A waveguide of width 5 with one bulge

x | 0 | 2 | 6 | 12 | 13 | 16 | 20 | 23 | 26
ceiling | 5 | 4 | 7 | 9 | 12 | 14 | 14 | 11 | 7
floor | 0 | 1 | 2 | 2 | 3 | 4 | 5 | 4 | 2

Two hard walls run straight between these heights, and level beyond them. Bound the eigenvalues λₙ of −∇² below the continuum.

Bounds are rounded outwards (lower ones down, upper ones up), and all levels with the potential V are rounded down. Gaps and percentages come from the printed numbers.

The continuum's edge is π²/25 = 0.3947842. A cross-section of width w costs at least V = π²/w², so the lowest level of −f″ + Vf is a lower bound. Trial states f(x) times the local transverse ground state instead see W = V + (π²(a² + ab + b²)/3 + (a − b)²/4)/w², where a and b are the floor's and ceiling's slopes. So every level of −f″ + Wf is an upper bound (Born–Huang).

x | w | a, b | Ww²
0 to 2 | 5 to 3 | 1/2, −1/2 | 13π²/12 + 1/4 = 10.94
2 to 6 | 3 to 5 | 1/4, 3/4 | 61π²/48 + 1/16 = 12.61
6 to 12 | 5 to 7 | 0, 1/3 | 28π²/27 + 1/36 = 10.26
12 to 13 | 7 to 9 | 1, 3 | 16π²/3 + 1 = 53.64
13 to 16 | 9 to 10 | 1/3, 2/3 | 34π²/27 + 1/36 = 12.46
16 to 20 | 10 to 9 | 1/4, 0 | 49π²/48 + 1/64 = 10.09
20 to 23 | 9 to 7 | −1/3, −1 | 40π²/27 + 1/9 = 14.73
23 to 26 | 7 to 5 | −2/3, −4/3 | 55π²/27 + 1/9 = 20.22

At the energy edge − κ², the solution that decays on the left starts with f′/f = κ. By Sturm, a level lies lower exactly if f has a node or ends with f′/f < −κ. In unit steps, integrate with each step's least V at κ = 0.5, and with its largest W at κ = 0.43. The integration carries unrounded values.

to x | w there | least V | f′/f | largest W | f′/f
1 | 4 | 0.395 | 0.500 | 0.684 | 0.613
2 | 3 | 0.617 | 0.634 | 1.216 | 0.940
3 | 7/2 | 0.806 | 0.774 | 1.401 | 1.073
4 | 4 | 0.617 | 0.708 | 1.029 | 0.931
5 | 9/2 | 0.487 | 0.621 | 0.788 | 0.794
6 | 5 | 0.395 | 0.541 | 0.622 | 0.681
7 | 16/3 | 0.347 | 0.485 | 0.411 | 0.530
8 | 17/3 | 0.307 | 0.438 | 0.361 | 0.448
9 | 6 | 0.274 | 0.396 | 0.320 | 0.387
10 | 19/3 | 0.246 | 0.357 | 0.285 | 0.334
11 | 20/3 | 0.222 | 0.321 | 0.256 | 0.285
12 | 7 | 0.201 | 0.286 | 0.231 | 0.239
13 | 9 | 0.122 | 0.204 | 1.095 | 0.784
14 | 28/3 | 0.113 | 0.143 | 0.154 | 0.404
15 | 29/3 | 0.106 | 0.090 | 0.143 | 0.237
16 | 10 | 0.099 | 0.040 | 0.133 | 0.128
17 | 39/4 | 0.099 | −0.007 | 0.106 | 0.018
18 | 19/2 | 0.104 | −0.049 | 0.112 | −0.082
19 | 37/4 | 0.109 | −0.089 | 0.118 | −0.193
20 | 9 | 0.115 | −0.130 | 0.125 | −0.351
21 | 25/3 | 0.122 | −0.177 | 0.212 | −0.537
22 | 23/3 | 0.142 | −0.218 | 0.251 | −1.055
23 | 7 | 0.168 | −0.249 | 0.301 | node
24 | 19/3 | 0.201 | −0.255 | 0.504 | –
25 | 17/3 | 0.246 | −0.209 | 0.630 | –
26 | 5 | 0.307 | −0.068 | 0.809 | –

The first ends above −0.5 with no node, so no level is below 0.1447. The second has a node, so λ₁ ≤ 0.2099. These and finer steps give these levels, where with V only the first is a bound:

step | levels with V | with W
1 | 0.1463, 0.2471, 0.3514 | 0.2012, 0.38899
1/4 | 0.1509, 0.2568, 0.3625 | 0.1939, 0.3677
1/32 | 0.1524, 0.2599, 0.3659 | 0.1921, 0.3618

Cutting off a lead 1.5 widths down with a Robin wall of coefficient κ leaves a tail that costs at least its threshold minus κ². So λₙ is at least the smaller of that and the cut region's n-th level, which finite elements bound by Lehmann–Goerisch. The same functions, with tails that decay at the rate κ, give upper bounds. Binding is the edge minus the upper bound.

n | κ | lower | upper | binding/edge | gap/binding
1 | 0.4601 | 0.183021 | 0.183022 | 53.6% | 0.00047%
2 | 0.2815 | 0.315478 | 0.315481 | 20.1% | 0.0038%

Neumann cuts at x = 0 and 26 leave level 3 at or above 0.3996, so exactly two levels lie below the edge. Of the binding energies of the first two, in steps of 1/32, V gives 114% and 170%, and W gives 96% and 42%. The stepped V also has one spurious level.